Closed-form bounds for a C₁₄H₁₄ hydrocarbon with one hexagon in the Hubbard model

The molecule is C₁₄H₁₄, with the SMILES C=CC=CC=C1C=CC=C(C=C)C1=C. Its 14 carbons, numbered in that order, have one π orbital each, and the 14 bonds are 1–2–…–12, 13–14, 6–13 and 10–13. The Hamiltonian is H = −t Σ hᵢⱼ + U Σ nᵢ↑nᵢ↓, where hᵢⱼ = Σσ (c†ᵢσ cⱼσ + h.c.) hops along a bond. Here t = 1 and U = 1, so energies are in units of t.

We bracket E₀, the lowest energy of this finite lattice model with 14 π electrons, from the bond graph and its spectrum. Working figures are rounded, while bounds come from interval arithmetic.

Bounds are rounded outwards (lower ones down, upper ones up), and working figures to the nearest. Gaps and percentages come from the printed bounds, and a percentage after “at least” is rounded down.

The graph is bipartite, with the seven atoms 1, 3, 5, 7, 9, 11 and 13 on one sublattice and seven on the other, so by Lieb's theorem the ground state has spin 0. Its adjacency matrix A has no zero eigenvalues, and the eigenvalues are ±x, where y = x² solves y⁷ − 14y⁶ + 74y⁵ − 189y⁴ + 245y³ − 152y² + 36y − 1 = 0. So x = 2.3109, 1.7967, 1.4987, 1.2913, 1, 0.6974 and 0.1785. Dropping the repulsion gives E₀ ≥ −2Σx ≥ −17.547.

At half filling the repulsion equals 0.5Σ(nᵢ − 1)². Give each atom all of its repulsion and half of each hop. Its d neighbours act as one orbital with hopping √d/2, so that star's lowest energy is 0.25 − √(0.0625 + d). With three of degree 1, eight of degree 2 and three of degree 3, E₀ ≥ −3×0.7808 − 8×1.1862 − 3×1.5000 = −16.3320.

Langer and Mattis's bound splits H − 3.5 by spin, into two copies of Tσ + 0.25Σsᵢ(nᵢσ − ½), where Tσ is one spin's hopping and sᵢ = 2nᵢ,−σ − 1 = ±1 is conserved. With s the diagonal matrix of those signs, each is at least −½tr√(A² + 0.0625 − 0.25(As + sA)). Changing sign on one sublattice reverses only the last term, so by concavity it can be dropped:
E₀ ≥ 3.5 − tr√(A² + 0.0625) ≈ 3.5 − 2(2.3244 + 1.8140 + 1.5194 + 1.3153 + 1.0308 + 0.7409 + 0.3072) = −14.6040, and the certified bound is E₀ ≥ −14.604.

From above, the free determinant has double occupancy 1/4 on each atom, so E₀ ≤ 3.5 − 2Σx ≤ −14.046.

The free determinant Φ can also be mixed with Σ(nᵢ↑ − ½)(nᵢ↓ − ½)Φ. Φ's bond orders pᵢⱼ = (sign A)ᵢⱼ are 0.845 (1–2), 0.515 (2–3), 0.715 (3–4), 0.591 (4–5), 0.627 (5–6), 0.538 (6–7), 0.420 (6–13), 0.724 (7–8), 0.588 (8–9), 0.683 (9–10), 0.443 (10–11), 0.436 (10–13), 0.885 (11–12) and 0.767 (13–14). Before rounding, they have Σp⁴ = 2.972 over all pairs and Σp³ = 3.999 over bonds. By Wick's theorem the new state has norm² v = (14 + 2×2.972)/16 = 1.247, and lies (17.547 + 2×3.999)/(4v) = 5.121 above Φ. This two-state mixture has about −14.047 + 2.5605 − √(2.5605² + v), and gives E₀ ≤ −14.279.

With the two-state mixture, −14.604 ≤ E₀ ≤ −14.279, a gap of 2.3% of that state's binding energy from separate atoms. A matrix-product state of bond dimension 200 reaches −14.336, so at least 17% of that gap is on the upper side. The ground state is also a trial state at any other U′, with energy E₀ + (U′ − 1)D, where D = Σ⟨nᵢ↑nᵢ↓⟩. Langer and Mattis's bound is −17.547 at U′ = 0 and −12.402 at U′ = 2, so (−12.402 + 14.336)/1 ≤ D ≤ (−14.336 + 17.547)/1. The mean double occupancy D/14 therefore lies between 0.138 and 0.230.